Bounds on the pair-binding energy of a 12-site piece of the triangular lattice in the attractive Hubbard model

The sites, with one orbital each, lie on a triangular grid:

   1   2   3
 4       5       6
   7       8   9  10
    11  12

The 14 nearest-neighbour bonds are 1–2–3, 8–9–10, 11–12, 1–4, 2–5, 3–5, 4–7, 5–8, 6–9, 6–10, 7–11 and 8–12. The Hamiltonian is H = −t Σ hᵢⱼ + U Σ nᵢ↑nᵢ↓, where hᵢⱼ = Σσ (c†ᵢσ cⱼσ + h.c.) hops along a bond. Here t = −1 and U = −2, so energies are in units of |t|.

E(N) is the lowest energy of this finite lattice model with N electrons and any spin. We bound Δ = E(14) + E(12) − 2E(13).

Bounds are rounded outwards (lower ones down, upper ones up). Differences and percentages come from the printed numbers.

The one-electron levels are −2.1398, −1.7458, −1.4360, −1 (twice), −0.8165, 0.0447, 0.4176, 1.3658, 1.6933, 2.1091 and 2.5075, so 13 free electrons leave an open shell, with one in the orbital at 0.0447. Site by site, the frontier orbital is (0.40, 0.31, −0.07, −0.30, −0.32, 0.13, −0.41, −0.26, −0.12, 0.13, 0.28, 0.43) at 0.0447.

energy | N = 12 | N = 13 | N = 14 | second difference
free electrons | −16.2762 | −16.2315 | −16.1868 | 0.0000
least interaction energy | −12 | −12 | −14 | −2
best determinant found (upper bounds) | −22.581 | −23.400 | −24.580 | −0.361
Lanczos vector (upper bounds) | −23.271 | −24.047 | −25.268 | −0.445

The Lanczos vectors have spins 0, 1/2 and 0. To prove Δ < 0, a lower bound on E(13) must exceed the mean of its neighbours' upper bounds, −24.2695. For each N we minimize ⟨H⟩ over moments for which ⟨A†B⟩ is a positive semidefinite matrix and ⟨A†(Σnᵢ − N)⟩ = 0, averaging over the symmetry (6↔10), and verify the dual solution in interval arithmetic. For N = 13 every multiplet has a member with total Sᶻ = ½, so that is fixed too. Rung 0 draws A and B from 1, cᵢσ, nᵢ, nᵢ↑nᵢ↓, cᵢ↑cᵢ↓ and the spins Sᵢ, and each later rung adds a family, all together with adjoints, spin-rotated images and i ↔ j.

rung | added | most moments | seconds | E(12) ≥ | E(13) ≥ | E(14) ≥ | Δ ≥ | Δ ≤
0 | – | 758 | 0.4 | −28.277 | −28.232 | −30.187 | −10.370 | 7.925
1 | nᵢ↓cᵢ↑ on the 12 sites | 1092 | 0.7 | −23.752 | −24.617 | −25.773 | −1.431 | 0.695
2 | c†ⱼ↓cᵢ↑cᵢ↓ on the 14 bonds | 2521 | 7.5 | −23.663 | −24.490 | −25.729 | −1.298 | 0.441

No rung decides the sign of Δ, which the trial states put at −0.445. The last brackets on the three energies are 0.392, 0.443 and 0.461 wide, which makes that on Δ 1.739 wide, or 391% of the trial states' |Δ|.

Rung 2 gives these bounds when it is told less about the sector. With only the mean number fixed, it admits an equal mixture of 12 and 14 electrons, so no list of operators could prove Δ < 0.

rung 2 with | E(12) ≥ | E(13) ≥ | E(14) ≥ | Δ ≥ | Δ ≤
no condition on Sᶻ | −23.663 | −24.809 | −25.729 | −1.298 | 1.079
only ⟨Σnᵢ⟩ = N | −23.664 | −24.810 | −25.729 | −1.299 | 1.081

These are some of the last rung's uncertified moments, with the symmetry-averaged trial states' in brackets.

moment | N = 12 | N = 13 | N = 14
⟨n₁⟩ | 0.707 (0.601) | 0.869 (0.774) | 1.042 (1.043)
⟨n₂⟩ | 1.113 (1.143) | 1.157 (1.208) | 1.215 (1.267)
⟨n₃⟩ | 1.146 (1.208) | 1.222 (1.201) | 1.304 (1.226)
⟨n₄⟩ | 0.940 (0.983) | 1.012 (1.057) | 1.084 (1.065)
⟨n₅⟩ | 1.121 (1.148) | 1.177 (1.226) | 1.247 (1.323)
⟨n₆⟩ | 1.233 (1.264) | 1.276 (1.287) | 1.312 (1.293)
⟨n₇⟩ | 0.813 (0.739) | 0.952 (0.919) | 1.103 (1.190)
Σ⟨nᵢ↑nᵢ↓⟩ | 4.184 (3.893) | 4.570 (4.253) | 5.213 (4.957)

Around other electron numbers, rung 2 gives:

N | E(N) ≥ | E(N) ≤ | Δ ≥ | trial Δ | Δ ≤
9 | −18.732 | −17.991 | – | – | –
10 | −20.642 | −20.011 | −0.644 | 0.634 | 1.896
11 | −21.934 | −21.397 | −1.511 | −0.488 | 0.586
12 | −23.663 | −23.271 | 0.118 | 1.098 | 1.882
13 | −24.490 | −24.047 | −1.298 | −0.445 | 0.441
14 | −25.729 | −25.268 | −0.112 | 0.739 | 1.661
15 | −26.158 | −25.750 | −1.206 | −0.442 | 0.374
16 | −26.977 | −26.674 | 0.293 | 1.094 | 1.700
17 | −26.897 | −26.504 | – | – | –